Power iteration with two-sided bounds for two electrons on a ring of eight sites

The bonds ⟨ij⟩ are 1–2, 1–8, 2–3, 3–4, 4–5, 5–6, 6–7, 7–8. An up and a down electron hop with amplitude −t, and have energy U on the same site and V on bonded sites. Enclose the lowest eigenvalue E₀ for
  (a) t = 1; U = 3; V = 3
  (b) t = 1; U = 2; V = 1
  (c) t = 1; U = −8; V = −4
  (d) t = 2; U = 4; V = 3

Bounds are rounded outwards (lower ones down, upper ones up). Percentages come from the rounded numbers as printed.

(a) Let ψ depend on the particles' sites, in the order named. No off-diagonal element is positive, so by Perron–Frobenius some ground state is nonnegative and has every symmetry. Up to the site permutations (1 2 3 4 5 6 7 8) and (1 3)(4 8)(5 7), and exchanging the electrons, the amplitudes (with their weights) are ψ₁ on [1,1] (8), ψ₂ on [1,2] (16), ψ₃ on [1,3] (16), ψ₄ on [1,4] (16), ψ₅ on [1,5] (8). The weight w counts the configurations that share an amplitude. H is symmetric for the squared norm Σ wψ², and ⟨H⟩ = Σ wψ(Hψ)/Σ wψ². On the amplitudes, H acts as
  (Hψ)₁ = 3ψ₁ − 4ψ₂
  (Hψ)₂ = −2ψ₁ + 3ψ₂ − 2ψ₃
  (Hψ)₃ = −2ψ₂ − 2ψ₄
  (Hψ)₄ = −2ψ₃ − 2ψ₅
  (Hψ)₅ = −4ψ₄

For any positive ψ, E₀ lies between the least and the greatest ratio Hψ/ψ (Collatz–Wielandt), taken entry by entry. A well-chosen constant minus H amplifies the ground state. Apply 2 − H repeatedly, removing common factors. Each row gives valid bounds, rounded outwards, with the first entry that sets each, and the best are kept:
ψ | Hψ | least ratio | greatest ratio
(1, 1, 1, 1, 1) | (−1, −1, −4, −4, −4) | −4.0000 (ψ₃) | −1.0000 (ψ₁)
(1, 1, 2, 2, 2) | (−1, −3, −6, −8, −8) | −4.0000 (ψ₄) | −1.0000 (ψ₁)
(3, 5, 10, 12, 12) | (−11, −11, −34, −44, −48) | −4.0000 (ψ₅) | −2.2000 (ψ₂)
(17, 21, 54, 68, 72) | (−33, −79, −178, −252, −272) | −3.7778 (ψ₅) | −1.9411 (ψ₁)
(67, 121, 286, 388, 416) | (−283, −343, −1018, −1404, −1552) | −4.2239 (ψ₁) | −2.8347 (ψ₂)
The last ψ has ⟨H⟩ = −19355192/5372056 ≤ −3.6029.

Hence −3.7778 ≤ E₀ ≤ −3.6029, a gap of 4.9% of the trial energy's depth below the best unsymmetrized configuration (at 0). Numerically (uncertified) E₀ ≈ −3.6101, so the lower bound has 96% of the slack.

(b) Now
  (Hψ)₁ = 2ψ₁ − 4ψ₂
  (Hψ)₂ = −2ψ₁ + ψ₂ − 2ψ₃
  (Hψ)₃ = −2ψ₂ − 2ψ₄
  (Hψ)₄ = −2ψ₃ − 2ψ₅
  (Hψ)₅ = −4ψ₄

Apply 1 − H repeatedly:
ψ | Hψ | least ratio | greatest ratio
(1, 1, 1, 1, 1) | (−2, −3, −4, −4, −4) | −4.0000 (ψ₃) | −2.0000 (ψ₁)
(3, 4, 5, 5, 5) | (−10, −12, −18, −20, −20) | −4.0000 (ψ₄) | −3.0000 (ψ₂)
(13, 16, 23, 25, 25) | (−38, −56, −82, −96, −100) | −4.0000 (ψ₅) | −2.9230 (ψ₁)
(51, 72, 105, 121, 125) | (−186, −240, −386, −460, −484) | −3.8720 (ψ₅) | −3.3333 (ψ₂)
(237, 312, 491, 581, 609) | (−774, −1144, −1786, −2200, −2324) | −3.8161 (ψ₅) | −3.2658 (ψ₁)
The last ψ has ⟨H⟩ = −52982896/14232176 ≤ −3.7227.

Hence −3.8161 ≤ E₀ ≤ −3.7227, a gap of 2.5% of the trial energy's depth below the best unsymmetrized configuration (at 0). Numerically E₀ ≈ −3.7283, so the lower bound has 94% of the slack.

(c) Now
  (Hψ)₁ = −8ψ₁ − 4ψ₂
  (Hψ)₂ = −2ψ₁ − 4ψ₂ − 2ψ₃
  (Hψ)₃ = −2ψ₂ − 2ψ₄
  (Hψ)₄ = −2ψ₃ − 2ψ₅
  (Hψ)₅ = −4ψ₄

Apply −1 − H repeatedly:
ψ | Hψ | least ratio | greatest ratio
(1, 1, 1, 1, 1) | (−12, −8, −4, −4, −4) | −12.0000 (ψ₁) | −4.0000 (ψ₃)
(11, 7, 3, 3, 3) | (−116, −56, −20, −12, −12) | −10.5455 (ψ₁) | −4.0000 (ψ₄)
(105, 49, 17, 9, 9) | (−1036, −440, −116, −52, −36) | −9.8667 (ψ₁) | −4.0000 (ψ₅)
(931, 391, 99, 43, 27) | (−9012, −3624, −868, −252, −172) | −9.6800 (ψ₁) | −5.8604 (ψ₄)
The last ψ has ⟨H⟩ = −91378560/9572416 ≤ −9.5460.

Hence −9.6800 ≤ E₀ ≤ −9.5460, a gap of 8.7% of the trial energy's depth below the best unsymmetrized configuration (at −8). Numerically E₀ ≈ −9.5618, so the lower bound has 88% of the slack.

(d) Now
  (Hψ)₁ = 4ψ₁ − 8ψ₂
  (Hψ)₂ = −4ψ₁ + 3ψ₂ − 4ψ₃
  (Hψ)₃ = −4ψ₂ − 4ψ₄
  (Hψ)₄ = −4ψ₃ − 4ψ₅
  (Hψ)₅ = −8ψ₄

Apply 2 − H repeatedly:
ψ | Hψ | least ratio | greatest ratio
(1, 1, 1, 1, 1) | (−4, −5, −8, −8, −8) | −8.0000 (ψ₃) | −4.0000 (ψ₁)
(6, 7, 10, 10, 10) | (−32, −43, −68, −80, −80) | −8.0000 (ψ₄) | −5.3333 (ψ₁)
(44, 57, 88, 100, 100) | (−280, −357, −628, −752, −800) | −8.0000 (ψ₅) | −6.2631 (ψ₂)
The last ψ has ⟨H⟩ = (−98560 − 325584 − 884224 − 1203200 − 640000)/(15488 + 51984 + 123904 + 160000 + 80000) ≤ −7.3058.

Hence −8 ≤ E₀ ≤ −7.3058, a gap of 9.5% of the trial energy's depth below the best unsymmetrized configuration (at 0). Numerically E₀ ≈ −7.3777, so the lower bound has 90% of the slack.